The anatomy of a DQG certificate for CH₃S, (13e, 11o)

The model geometry is Cs, with these bond lengths in Å: C–S 1.79; C–H1, C–H3 1.10; C–H2 1.10. Angles: H1–C–H2 108°, H1–C–H3 110°, H2–C–S 107°. H is the Coulomb Hamiltonian of 13 electrons in the 11 natural orbitals of a ²A′ CASSCF/cc-pVDZ solution, with 6 inner orbitals (5 a′, 1 a″) kept full. This finite model is defined by its integrals in double precision, and its lower bounds say nothing about the continuum.

Orbitals (Cs labels; main atomic weights):
1 (a″): S 3p
2 (a′): S 3s
3 (a′): σ(C–H); C 2s 48%, H1/H3 1s 28%
4 (a″): σ(C–H1, C–H3); C 2p 55%, H1/H3 1s 44%
5 (a′): σ(C–H2); C 2p 56%, H2 1s 26%
6 (a′): σ(C–S); S 3p 50%, C 2p 42%
7 (a′): S 3p
8 (a′): σ*(C–S); S 3p 40%, C 2p 30%
9 (a′): σ*(C–H2); C 2p 38%, H2 1s 34%
10 (a″): σ*(C–H1, C–H3); H1/H3 1s 52%, C 2p 38%
11 (a′): σ*(C–H); H1/H3 1s 33%, C 2s 30%, H2 1s 18%

The determinant Φ with occupations |22222210000⟩ and unpaired spins up lies at −437.1176 hartree. E is H's lowest doublet eigenvalue, in millihartree (mEh) from there, and −E will be called the correlation energy. Which spin and symmetry blocks of the D, Q and G conditions carry the lower bound, and which squares hold its slack?

Energy bounds are rounded outwards (lower ones down, upper ones up). The gaps and percentages that follow come from the printed numbers, except the channels' shares in Φ and Ψ, which are rounded to add up to 100%.

⟨H⟩ is linear in the one- and two-electron density matrices (the moments), so its minimum under conditions that every state obeys is a lower bound, here certified in interval arithmetic. The minimizing moments are called the optimum. With annihilators a, occupations n = a†a and their total N, ⟨B†B⟩ ≥ 0 for any linear combination B of monomials aa (D), a†a† (Q) or a†a (G). The moments are averaged over the doublet (Φ's and Ψ's below, too), and obey the sum rules ⟨S²⟩ = 3/4 and ⟨X(N − 13)⟩ = 0 for X = 1 or a†a. So the 13 electrons form 24 singlet and 54 triplet pairs, and the 9 holes 12 and 24. The singlet operators are P(p,q) = (a_p↑a_q↓ + a_q↑a_p↓)/√2, P(p,p) = a_p↑a_p↓ and C(p,q) = (a†_p↑a_q↑ + a†_p↓a_q↓)/√2, and the triplets are represented by R(p,q) = a_p↑a_q↑ and M(p,q) = a†_p↑a_q↓. Each condition thus splits into a singlet and a triplet channel, which are matrices with a row for each operator.

Full CI (38,304 ²A′ functions) gives a state Ψ with the leading weights |22222210000⟩ 0.952, |22222012000⟩ 0.0082, |22202210020⟩ 0.0040, |22112210011⟩ 0.0038, |22220210200⟩ 0.0037, |22121210101⟩ 0.0037 and occupations 1.999, 1.998, 1.983, 1.976, 1.976, 1.972, 1.001, 0.030, 0.022, 0.022, 0.020. Another doublet lies only about 4.2 mEh higher, so an optimum may resemble a mixture of states more than Ψ. Ψ proves E ≤ −89.8 and is numerically exact, so a lower bound's gap to that is its own slack. DQG gives E ≥ −110.1 in 4.8 s, a gap of 20.3 mEh, or 23% of the correlation energy.

The multipliers found write H − L = Σ w B†B, with L the bound and w ≥ 0 in mEh, up to the sum rules and the spin average. So in Φ the squares add up to −L = 110.1 mEh. These are the largest, with the leading terms of each normalized B (all such details are uncertified).
block | terms of B that annihilate Φ | its other terms | w | ⟨B†B⟩ in Φ | product
G singlet A′ | 0.46 C(6,8) − 0.38 C(3,11) − 0.35 C(4,10) + … | 0.21 C(3,3) − 0.19 C(1,1) − 0.19 C(7,7) − 0.15 C(2,2) + 0.15 C(4,4) + … | 1549 | 0.030 | 46.5
G singlet A′ | 0.41 C(5,9) + 0.39 C(4,10) + 0.31 C(3,11) + … | −0.24 C(6,6) + 0.20 C(5,5) + 0.19 C(4,4) + 0.16 C(3,3) − 0.13 C(1,1) + … | 948 | 0.011 | 10.4
G triplet A′ | 0.48 M(3,11) + 0.48 M(4,10) + 0.45 M(5,9) + … | −0.06 M(10,4) − 0.06 M(9,5) − 0.05 M(11,3) + 0.03 M(11,6) + 0.03 M(8,6) + … | 585 | 0.012 | 7.02
G triplet A′ | 0.68 M(2,8) − 0.45 M(6,8) + 0.27 M(8,8) + … | −0.06 M(7,7) + 0.05 M(8,6) − 0.03 M(9,5) − 0.03 M(10,4) − 0.02 M(8,2) + … | 806 | 0.0068 | 5.48
That is 63% of the sum.

In Ψ they add up to the gap, and the bound would be exact if every B annihilated Ψ. These are the largest there.
block | terms of B that annihilate Φ | its other terms | w | ⟨B†B⟩ in Ψ | product
G singlet A′ | 0.55 C(6,8) + 0.39 C(3,11) − 0.34 C(2,6) + … | 0.22 C(6,6) − 0.15 C(3,3) + 0.13 C(2,2) − 0.06 C(7,7) − 0.06 C(5,5) + … | 530 | 0.0018 | 0.954
G singlet A′ | 0.50 C(2,7) − 0.37 C(5,6) + 0.32 C(7,8) + … | 0.13 C(5,5) − 0.10 C(4,4) − 0.06 C(7,6) + 0.06 C(7,7) − 0.05 C(2,2) + … | 219 | 0.0042 | 0.920
G singlet A′ | 0.46 C(6,8) − 0.38 C(3,11) − 0.35 C(4,10) + … | 0.21 C(3,3) − 0.19 C(1,1) − 0.19 C(7,7) − 0.15 C(2,2) + 0.15 C(4,4) + … | 1549 | 0.00057 | 0.883
G singlet A′ | 0.41 C(5,9) + 0.39 C(4,10) + 0.31 C(3,11) + … | −0.24 C(6,6) + 0.20 C(5,5) + 0.19 C(4,4) + 0.16 C(3,3) − 0.13 C(1,1) + … | 948 | 0.00087 | 0.825
That is 18% of the sum.

Each channel's share of those two sums, over all its squares before rounding, and the bound without it:
channel | rows | in Φ | in Ψ | E ≥ without it | factor on the gap
D singlet | 66 | 5% | 4% | −112.5 | ×1.12
D triplet | 55 | < 1% | 4% | −111.4 | ×1.06
Q singlet | 66 | 9% | 11% | −153.5 | ×3.14
Q triplet | 55 | < 1% | 5% | −111.4 | ×1.06
G singlet | 121 | 66% | 56% | −746 | ×32.3
G triplet | 121 | 20% | 20% | −126.2 | ×1.79

Without the G singlet, the optimum violates G, for example on orbitals 8 [σ*(C–S)] and 11 [σ*(C–H)]. Take B₁ = a†₈↑a₁₁↑ and B₂ = a†₈↓a₁₁↓.
rounded mean of | Ψ | optimum
B₁†B₁ = (1−n₈↑)n₁₁↑ = n₁₁↑ − n₈↑n₁₁↑ | 0.010 | −0.018
B₂†B₂ = (1−n₈↓)n₁₁↓ = n₁₁↓ − n₈↓n₁₁↓ | 0.010 | −0.018
B₁†B₂ = a†₁₁↑a₈↑a†₈↓a₁₁↓ = −a†₈↓a†₁₁↑a₁₁↓a₈↑ | 0.000 | −0.042
The last column's −0.018 for B₁ is already impossible, and the cross term makes it worse. For B = B₁ + B₂, ⟨B†B⟩ = −0.018 − 0.018 − 2×0.042 = −0.120, against 0.020 in Ψ.

Without the Q singlet, the optimum violates Q, for example on orbital 7 [S 3p]. For B = a†₇↑a†₇↓, B†B = (1−n₇↑)(1−n₇↓) = 1 − n₇↑ − n₇↓ + n₇↑n₇↓ has the mean 0.001 in Ψ, but −0.117 in that optimum.

Without the G triplet, the optimum violates G, for example on orbitals 6 [σ(C–S)] and 8 [σ*(C–S)]. Take B₁ = a†₈↑a₆↓ and B₂ = a†₆↑a₈↓.
rounded mean of | Ψ | optimum
B₁†B₁ = n₆↓(1−n₈↑) = n₆↓ − n₆↓n₈↑ | 0.980 | 0.971
B₂†B₂ = (1−n₆↑)n₈↓ = n₈↓ − n₆↑n₈↓ | 0.010 | 0.003
B₁†B₂ = a†₆↓a₈↑a†₆↑a₈↓ = −a†₆↑a†₆↓a₈↓a₈↑ | 0.091 | 0.132
In the last column the cross term's size exceeds the Cauchy–Schwarz limit √(0.971×0.003) = 0.054. For B = B₁ − 5B₂, ⟨B†B⟩ = 0.971 + 25×0.003 − 10×0.132 = −0.274, against 0.320 in Ψ.

Without the D singlet, the optimum violates D, for example on orbitals 6 [σ(C–S)], 7 [S 3p] and 8 [σ*(C–S)]. Take B₁ = a₆↓a₆↑, B₂ = a₇↓a₇↑ and B₃ = a₈↓a₈↑.
rounded mean of | Ψ | optimum
B₁†B₁ = n₆↑n₆↓ | 0.9810 | 0.9770
B₂†B₂ = n₇↑n₇↓ | 0.0014 | 0.1003
B₃†B₃ = n₈↑n₈↓ | 0.0101 | 0.0148
B₁†B₂ = a†₆↑a†₆↓a₇↓a₇↑ | 0.0000 | 0.0036
B₁†B₃ = a†₆↑a†₆↓a₈↓a₈↑ | −0.0914 | −0.1036
B₂†B₃ = a†₇↑a†₇↓a₈↓a₈↑ | 0.0000 | −0.0308
For B = B₁ + 2B₂ + 7B₃, the last column gives ⟨B†B⟩ = 0.9770 + 4×0.1003 + 49×0.0148 + 4×0.0036 − 14×0.1036 − 28×0.0308 = −0.1950, against 0.2019 in Ψ.

Without the D triplet, the optimum violates D, for example on orbitals 4 [σ(C–H1, C–H3)], 5 [σ(C–H2)], 9 [σ*(C–H2)] and 10 [σ*(C–H1, C–H3)]. Take B₁ = a₉↑a₅↑ and B₂ = a₁₀↑a₄↑.
rounded mean of | Ψ | optimum
B₁†B₁ = n₅↑n₉↑ | 0.0025 | 0.0010
B₂†B₂ = n₄↑n₁₀↑ | 0.0023 | 0.0004
B₁†B₂ = a†₅↑a†₉↑a₁₀↑a₄↑ | −0.0007 | −0.0014
In the last column the cross term's size exceeds the Cauchy–Schwarz limit √(0.0010×0.0004) = 0.0006. For B = B₁ + B₂, ⟨B†B⟩ = 0.0010 + 0.0004 − 2×0.0014 = −0.0014, against 0.0034 in Ψ.

Dropping a single symmetry block of G gives these lower bounds, and factors on the gap.
symmetry | rows | singlet | triplet
A′ | 73 | −732 (×31.6) | −125.6 (×1.76)
A″ | 48 | −122.1 (×1.59) | −110.9 (×1.04)